Ground-state bootstrap of a double well coupled to three harmonic modes

On the whole of ℝ⁴, with ħ = 1, H = ½(p_x² + p_y² + p_z² + p_w²) + V and
  V = 0.25(x² − 1)² + 2(y − x²)² + 2(z − y)² + (w − z)².
Bound the ground energy E₀ on both sides.

Bounds, including derived ones, are rounded outwards (lower ones down, upper ones up). Widths and growth factors come from the printed numbers, and keep two significant digits.

Expanded, V = 2.25x⁴ − 4x²y − 0.5x² + 4y² − 4yz + 3z² − 2zw + w² + 0.25. The ground state is invariant under x → −x. The partial derivatives of V are
  V_x = 9x³ − 8xy − x
  V_y = −4x² + 8y − 4z
  V_z = −4y + 6z − 2w
  V_w = −2z + 2w
Stationarity, ⟨[H, O]⟩ = 0, gives
  O = xp_x: ⟨p_x²⟩ = 9⟨x⁴⟩ − 8⟨x²y⟩ − ⟨x²⟩
  O = yp_y: ⟨p_y²⟩ = −4⟨x²y⟩ + 8⟨y²⟩ − 4⟨yz⟩
  O = zp_z: ⟨p_z²⟩ = −4⟨yz⟩ + 6⟨z²⟩ − 2⟨zw⟩
  O = wp_w: ⟨p_w²⟩ = −2⟨zw⟩ + 2⟨w²⟩
  O = p_y: −4⟨x²⟩ + 8⟨y⟩ − 4⟨z⟩ = 0
  O = p_z: −4⟨y⟩ + 6⟨z⟩ − 2⟨w⟩ = 0
So E₀ = ⟨ε⟩, with ε = 6.75x⁴ − 10x²y − x² + 8y² − 8yz + 6z² − 4zw + 2w² + 0.25.

Every state has ⟨O†O⟩ ≥ 0, and the ground state also has ⟨O†[H, O]⟩ ≥ 0, as O cannot lower its energy. For O = ∂_x + W, with a polynomial W, these are ⟨P⟩ ≥ 0 and ⟨N⟩ ≥ 0, where
  P = xV_x + W² − W_x, N = ½V_xx − 2WV_x + 0.5|∇W|², and likewise in the other variables.

From below:
  O = ∂_x + 0.4x: P₁ = 9x⁴ − 8x²y − 0.84x² − 0.4
  O = ∂_y + 2.6y − 0.8z − 0.1w − 1.7x²: P₂ = 2.89x⁴ − 12.84x²y + 2.72x²z + 0.34x²w + 14.76y² − 8.16yz − 0.52yw + 0.64z² + 0.16zw + 0.01w² − 2.6
  O = ∂_z − 0.8y + 2.2z − 0.6w − 0.8x²: P₃ = 0.64x⁴ + 1.28x²y − 3.52x²z + 0.96x²w + 0.64y² − 7.52yz + 0.96yw + 10.84z² − 4.64zw + 0.36w² − 2.2
  O = ∂_w − 0.1y − 0.6z + 1.2w − 0.5x²: P₄ = 0.25x⁴ + 0.1x²y + 0.6x²z − 1.2x²w + 0.01y² + 0.12yz − 0.24yw + 0.36z² − 3.44zw + 3.44w² − 1.2
  ε − 0.5P₁ − 0.5P₂ − 0.5P₃ − 0.5P₄ = 0.36x⁴ − 0.27x²y + 0.1x²z − 0.05x²w − 0.58x² + 0.295y² − 0.22yz − 0.1yw + 0.08z² − 0.04zw + 0.095w² + 3.45
This equals 3.1 + vᵀGv, where the positive pivots of G's Gaussian elimination show that it is a sum of squares:
  v = (w, z, y, x², 1), G = [0.095, −0.02, −0.05, −0.025, 0; −0.02, 0.08, −0.11, 0.05, 0; −0.05, −0.11, 0.295, −0.135, 0; −0.025, 0.05, −0.135, 0.36, −0.29; 0, 0, 0, −0.29, 0.35], pivots ≈ 0.095, 0.076, 0.077, 0.25, 0.014
Hence E₀ ≥ 3.1.

From above:
  O = ∂_x + 6.88x: N₅ = −123.84x⁴ + 110.08x²y + 27.26x² − 4y + 23.1672
  O = ∂_y + 2.79y − 0.338z + 0.253w + 0.024x²: N₆ = 0.192x⁴ + 21.936x²y − 2.512x²z + 2.024x²w + 0.001152x² − 44.64y² + 27.728yz − 4.048yw − 2.704z² + 2.024zw + 7.9811765
  O = ∂_z − 0.338y + 2.41z − 0.273w + 0.034x²: N₇ = 0.272x²y − 0.408x²z + 0.136x²w + 0.002312x² − 2.704y² + 23.336yz − 3.536yw − 28.92z² + 12.916zw − 1.092w² + 5.9984365
  O = ∂_w + 0.253y − 0.273z + 1.36w + 0.047x²: N₈ = 0.188x²z − 0.188x²w + 0.004418x² + 1.012yz − 1.012yw − 1.092z² + 6.532zw − 5.44w² + 1.994069
  −ε − 0.0598N₅ − 0.21N₆ − 0.282N₇ − 0.434N₈ − 0.062V_y + 0.248V_z − 0.219V_w = 0.615312x⁴ − 1.266048x²y + 0.560984x²z − 0.3818x²w − 0.384959316x² + 2.136928y² − 4.84284yz + 2.28644yw + 3.197208z² − 2.90224zw + 0.668904w² − 1.2488y + 2.174z − 0.934w − 5.868430664
This equals −6.46 + vᵀGv:
  v = (w, z, y, x², 1), G = [0.668904, −1.45112, 1.14322, −0.1909, −0.467; −1.45112, 3.197208, −2.42142, 0.280492, 1.087; 1.14322, −2.42142, 2.136928, −0.633024, −0.6244; −0.1909, 0.280492, −0.633024, 0.615312, −0.192479658; −0.467, 1.087, −0.6244, −0.192479658, 0.591569336], pivots ≈ 0.67, 0.049, 0.11, 0.0057, 0.058
Hence E₀ ≤ 6.46.

Give weight 1 to x and weight 2 to y, z, w and each momentum. Both conditions, for all O up to a total weight, and stationarity, for products of two such O, form a semidefinite program in the moments. Its least and greatest ⟨H⟩ bound E₀, and its duals are checked exactly. The width between the bounds is relative to the zero-point energy, E₀ − min V ≈ 3.89.

constraints | free moments | lower | upper | width | seconds
⟨V⟩ with position moments only | 14 | 0 | none | — | 0.02
weight 2, without ⟨O†[H, O]⟩ ≥ 0 | 8 | 3.21 | none | — | 0.03
weight 2 (10 operators) | 8 | 3.21 | 5.26 | 0.53 | 0.05
weight 3 (18 operators) | 24 | 3.8839 | 4.01 | 0.032 | 0.1
weight 4 (54 operators) | 62 | 3.89233 | 3.89262 | 7.5×10⁻⁵ | 2
weight 5 (90 operators) | 172 | 3.8924562 | 3.8924595 | 8.5×10⁻⁷ | 13

Trial states give E₀ ≤ 4.23 (Hartree product) and E₀ ≤ 3.8924583 (20 oscillator states a variable). The bootstrap's upper bound passes the first at weight 3.

With constraints left out at weight 4, each bound's distance from the opposite end of the best interval, [3.8924562, 3.8924583], grows by the factor in brackets:

restriction | lower | upper
no product of two momenta | 3.8911 (×11) | 3.8948 (×14)
no O above weight 2 mixes variables | 3.837 (×430) | 4.13 (×1500)
⟨O†[H, O]⟩ ≥ 0 only to weight 3, stationarity kept | 3.8890 (×27) | 4.01 (×720)
⟨O†O⟩ only to weight 3 | 3.8904 (×16) | 3.8940 (×9.4)
no O of weight 4 acts on x | 3.8863 (×48) | 3.978 (×520)

The same constraints bound other means. The further columns are uncertified.

mean of | certified at weight 4 | a loose optimum at weight 2, without ⟨O†[H, O]⟩ ≥ 0 | Hartree product state
y | [0.34200, 0.34226] | 1.18 | 0.29
z | [0.34200, 0.34226] | 1.18 | 0.29
w | [0.34200, 0.34226] | 1.18 | 0.29
x² | [0.34200, 0.34226] | 1.18 | 0.29
y² | [0.37391, 0.37408] | 1.61 | 0.26
z² | [0.44603, 0.44620] | 1.69 | 0.29
w² | [0.60892, 0.60910] | 1.86 | 0.44
x²y² | [0.18903, 0.18930] | not fixed | 0.075
zw | [0.29258, 0.29276] | 1.54 | 0.083

The covariance of x² and y² is in [0.06099, 0.06143], so they are correlated. O = x + 0.66xy + 0.4xz + 0.28xw − 0.21x³ has zero mean, ⟨O[H, O]⟩ ≤ 1.0566 and ⟨O²⟩ ≥ 0.8503, so E₁ − E₀ ≤ 1.243 (diagonalization gives 0.747). The variance of w is at least 0.491, so the dipole sum rule makes its polarizability at least 4 × 0.491² ≥ 0.964.